The mixture A₂BC in a three-dimensional trap, with Gaussian forces

Two bosons A of mass 4, one particle B of mass 2 and one particle C of mass 1 move in ℝ³, each with p²/2m + ½mx² (ħ = ω = 1). A pair at distance r has V = −0.5 exp(−r²/2.25) for AA, V = exp(−r²/2.25) for AB, V = −exp(−r²/2.25) for AC and V = −2 exp(−r²/2.25) for BC. E is the ground-state energy.

Bounds, including those on the pairs' levels, are rounded outwards (lower ones down, upper ones up). The gap and percentages come from the printed numbers.

The total mass is 8 + 2 + 1 = 11. Post's identity makes H − 3/2 a sum of pair terms ½wp² + ½kr² + V, with k = mm′/11 and w = (m + m′)²/(11mm′). Bazley's projection certifies their levels.
pair | number | k | w | √(wk) | first order | level ≥
AA | 1 | 16/11 | 4/11 | 0.72727 | 1.0909 − 0.3700 | 0.7163
AB | 2 | 8/11 | 9/22 | 0.54545 | 0.8182 + 0.6495 | 1.4242
AC | 2 | 4/11 | 25/44 | 0.4545 | 0.6818 − 0.5154 | 0.1127
BC | 1 | 2/11 | 9/22 | 0.2727 | 0.4091 − 0.9295 | −0.8131
So E ≥ 1.5 + 0.7163 + 2 × 1.4242 + 2 × 0.1127 − 0.8131 = 4.4770.

The internal kinetic energy of A₂ can be reshared, since any normalized mix of pᵢ − P/N, pⱼ − P′/N′ and two species' relative momentum is conjugate to r, with P and P′ their total momenta. A share s from N bosons of total mass M gives like pairs w = 4s/M, and n unlike pairs √w = Σ√(s(N − 1)²/Mn) + √((M + M′)²/11MM′n). A gives 0.76 (was 8/11) to AA, 0.08 (was 2/11) to AB and 0.16 (was 1/11) to AC (0.34 s to optimize).
pair | w, rounded down | √(wk) | first order | level ≥
AA | 0.76 × 1/2 ≥ 0.38000 | 0.74346 | 1.1152 − 0.3678 | 0.7428
AB | [√(0.08 × 1/16) + √(25/88)]² ≥ 0.36446 | 0.51484 | 0.7723 + 0.6634 | 1.3912
AC | [√(0.16 × 1/16) + √(81/176)]² ≥ 0.60590 | 0.4694 | 0.7041 − 0.5065 | 0.1446
BC | 9/22 ≥ 0.40909 | 0.2727 | 0.4091 − 0.9295 | −0.8131
Now E ≥ 1.5 + 0.7428 + 2 × 1.3912 + 2 × 0.1446 − 0.8131 = 4.5013.

From above take exp(−½Σar²), with a = 1.6 for AA, 0.54 for AB, 0.51 for AC and 0.45 for BC. A pair has ⟨r²⟩ = (3/2)R and ⟨exp(−r²/2.25)⟩ = (1 + R/2.25)^(−3/2), where R is its resistance in a network of conductances a. Modes within A have stiffness 2 × 1.6 + 1 × 0.54 + 1 × 0.51 = 4.25. Energies are rounded up.
pair | R | (3/4)a(1/m + 1/m′) | (3/4)kR | ⟨V⟩ | all such pairs
AA | 2/4.25 ≈ 0.4706 | 0.6000 | 0.5134 | −0.3760 | 0.7374
AB | (1/2)/4.25 + 1/1.3922 ≈ 0.8359 | 0.3038 | 0.4560 | 0.6226 | 2.7648
AC | (1/2)/4.25 + 1/1.33765 ≈ 0.8652 | 0.4782 | 0.2360 | −0.6138 | 0.2008
BC | 1/0.9746 ≈ 1.026 | 0.5063 | 0.1400 | −1.1383 | −0.4920
With the centre of mass, E ≤ 4.7110.

So 4.5013 ≤ E ≤ 4.7110. The gap 0.2097 is 5.3% of the trial state's Σ|⟨V⟩| = 3.99, and resharing closed 10% of Post's. Gaussians of the unrounded widths overshoot the reshared levels by totals of 0.0002 for AA, 0.0288 for AB, 0.0056 for AC and 0.1138 for BC, leaving 0.0613 for the trial state's extra kinetic energy and rounding. Attraction wins, as E is below the free 6.

Changing only AB gives:
V for AB | A's share to AB | Post | reshared | upper
−exp(−r²/2.25) | 0.22 | 1.900 | 1.908 | 2.009
0.5 exp(−r²/2.25) | 0.11 | 3.894 | 3.908 | 4.073
2 exp(−r²/2.25) | 0.046 | 5.472 | 5.516 | 5.888